Temple's bound for LiHeH₄⁸⁺ as a piece of the triangular lattice

Nuclei 1–6, of charges 1, 1, 1, 3, 2, 1, are fixed in the xy plane at (0,0), (2,0), (3,1), (5,1), (6,2) and (7,1), with x in units of 0.25 and y in units of 0.25√3. An electron in ℝ³, at distances r₁, …, r₆ from them, has H = −½Δ − 1/r₁ − 1/r₂ − 1/r₃ − 3/r₄ − 2/r₅ − 1/r₆ in atomic units. We enclose its ground energy E from a trial function's mean ⟨H⟩ and variance σ².

Bounds are rounded outwards (lower ones down, upper ones up), and gaps come from the printed numbers. Each basis's ⟨H⟩ and Eckart's numerator are rounded up, and ρ and Eckart's denominator down.

The point group is Cs, and no two sites are equivalent. The distances, which the sums use unrounded, are
site | to 1 | to 2 | to 3 | to 4 | to 5 | to 6 | others' charge/distance, summed | ⟨H⟩ in its 1s orbital
1 | 0 | 0.5 | 0.866 | 1.32 | 1.73 | 1.80 | 7.13 | −5.63
2 | 0.5 | 0 | 0.5 | 0.866 | 1.32 | 1.32 | 9.73 | −6.51
3 | 0.866 | 0.5 | 0 | 0.5 | 0.866 | 1 | 12.5 | −7.14
4 | 1.32 | 0.866 | 0.5 | 0 | 0.5 | 0.5 | 9.91 | −13.4
5 | 1.73 | 1.32 | 0.866 | 0.5 | 0 | 0.5 | 10.5 | −10.2
6 | 1.80 | 1.32 | 1 | 0.5 | 0.5 | 0 | 12.3 | −6.85

The ground state has no node, so the group leaves it unchanged, and all trial functions below are invariant too. If ρ is at most the next level of that symmetry, then ⟨(H−E)(H−ρ)⟩ ≥ 0, so E ≥ ⟨H⟩ − σ²/(ρ − ⟨H⟩) once ⟨H⟩ < ρ. Birman–Schwinger with N Sturmian shells on each of the 6 sites and a bounded tail certifies these floors under the first three such levels:
N | lowest | second | third | time
2 | −15.4 | −10.1 | −8.79 | 20 ms
4 | −14.3 | −8.93 | −7.34 | 30 ms
6 | −14.2 | −8.80 | −7.19 | 90 ms
8 | −14.1 | −8.77 | −7.16 | 0.5 s
10 | −14.06 | −8.762 | −7.146 | 2.2 s
So take ρ = −8.77.

As a first trial function u, add up
−e^(−1.5r₂²) + e^(−12r₂²);
−e^(−1.5r₃²) + 2e^(−12r₃²);
4e^(−1.5r₄²) + 10e^(−12r₄²);
4e^(−12r₅²);
−e^(−1.5r₆²) + 2e^(−12r₆²).
With T = −½Δ and V = T − H, normalized u has ⟨T⟩ = 7.76, ⟨V⟩ = 20.94, ‖Tu‖² = 155.5, 2⟨Tu,Vu⟩ = 468.8 and ⟨V²⟩ = 544.4. So ⟨H⟩ is in [−13.18, −13.17] and σ² = ‖Hu‖² − ⟨H⟩² ≈ 155.5 − 468.8 + 544.4 − 173.7, from unrounded integrals, is at most 57.5, which gives E ≥ −13.18 − 57.5/4.4 ≥ −26.3.

Now give each site Gaussians with exponents 0.3×2.5ʲ, j = 0–31 for s, 1–10 for p, 1–6 for d and 2–4 for f, and keep their combinations of that symmetry; the interval integrals take 14 s. Temple uses the Ritz vector, and Lehmann's bound is Temple's maximized over the basis, which grows in j or in angular momentum, whichever gives the smaller σ². The split is the percentage of σ² within 0.03 of a site, from 0.03 to 0.3, and beyond 0.3 (uncertified).
basis | size | ⟨H⟩ | σ² ≤ | split | Temple | Lehmann | its gap/(−E)
s, j≤3 | 24 | −13.61 | 34.6 | 36/54/10 | −20.8 | −18.6 | 36%
s, j≤6 | 42 | −13.99 | 19.1 | 81/17/2 | −17.7 | −16.6 | 19%
s, j≤10 | 66 | −14.004 | 4.47 | 75/18/7 | −14.86 | −14.73 | 5.2%
s, j≤15 | 96 | −14.004 | 1.47 | 27/53/20 | −14.29 | −14.22 | 1.5%
sp, j≤15 | 216 | −14.0400 | 0.415 | 87/9/4 | −14.119 | −14.116 | 0.54%
sp, j≤20 | 246 | −14.0400 | 0.0905 | 41/41/18 | −14.058 | −14.057 | 0.12%
spd, j≤20 | 354 | −14.04070 | 0.0378 | 96/3/1 | −14.0479 | −14.0478 | 0.051%
spd, j≤25 | 384 | −14.040707 | 0.00522 | 72/21/7 | −14.04170 | −14.04166 | 0.0068%
spd, j≤31 | 420 | −14.040707 | 0.00178 | 16/63/21 | −14.04105 | −14.04102 | 0.0022%
spdf, j≤31 | 492 | −14.040711 | 0.00117 | 23/56/21 | −14.04094 | −14.04092 | 0.0015%
In the last row Temple's bound is 0.00117/5.27 ≈ 0.00022 under ⟨H⟩, and beats the Sturmian floor −14.06.

Raising the top exponent from 2.7×10⁷ to 2.7×10⁹ divides σ² by 7.2 and lifts Temple's bound by 0.0062, while the unrounded ⟨H⟩ moves by less than 10⁻⁹. A missing cusp costs variance in proportion to (charge × ψ)² at the site. The best ψ has |ψ| = 0.044 at {1}, |ψ| = 0.23 at {2}, |ψ| = 0.82 at {3}, |ψ| = 3.3 at {4}, |ψ| = 1.5 at {5} and |ψ| = 0.94 at {6}, which, counting every site, predicts shares of <1%, <1%, 1%, 90%, 8% and 1%; within 0.03 of the sites, the row spd, j≤20 has <1%, <1%, 1%, 90%, 8% and 1%.

Leaving out some of the 492 functions moves the two unrounded bounds as follows:
left out | ⟨H⟩ rises by | Lehmann falls by
j>10 | 4.5×10⁻⁵ | 0.59
exponents up to 0.75 | 2.8×10⁻⁵ | 8.5×10⁻⁵
p | 0.00099 | 0.015
d | 0.00042 | 0.0064
f | 3.9×10⁻⁶ | 9.9×10⁻⁵
those on {1} | 7.6×10⁻⁶ | 8.7×10⁻⁵
those on {2} | 0.00018 | 0.00069
those on {3} | 0.0020 | 0.0069
those on {4} | 0.21 | 2.4
those on {5} | 0.026 | 0.026
those on {6} | 0.0026 | 0.017

With ρ = −10.1 from N = 2, Temple's last gap would be 0.00030 in place of 0.00022. Lehmann's method with two levels under ρ = −7.15 gives E ≥ −14.04087. Its floor for the second level of this symmetry, with the second Ritz value, puts that level in [−8.75344, −8.75322], which is [5.28727, 5.28765] above E. By Eckart's inequality, at most (⟨H⟩ − E)/(ρ − E) ≤ 0.00016/5.27 ≤ 3.1×10⁻⁵ of the last Ritz vector's squared norm lies outside the true state. Altogether −14.04087 ≤ E ≤ −14.040711.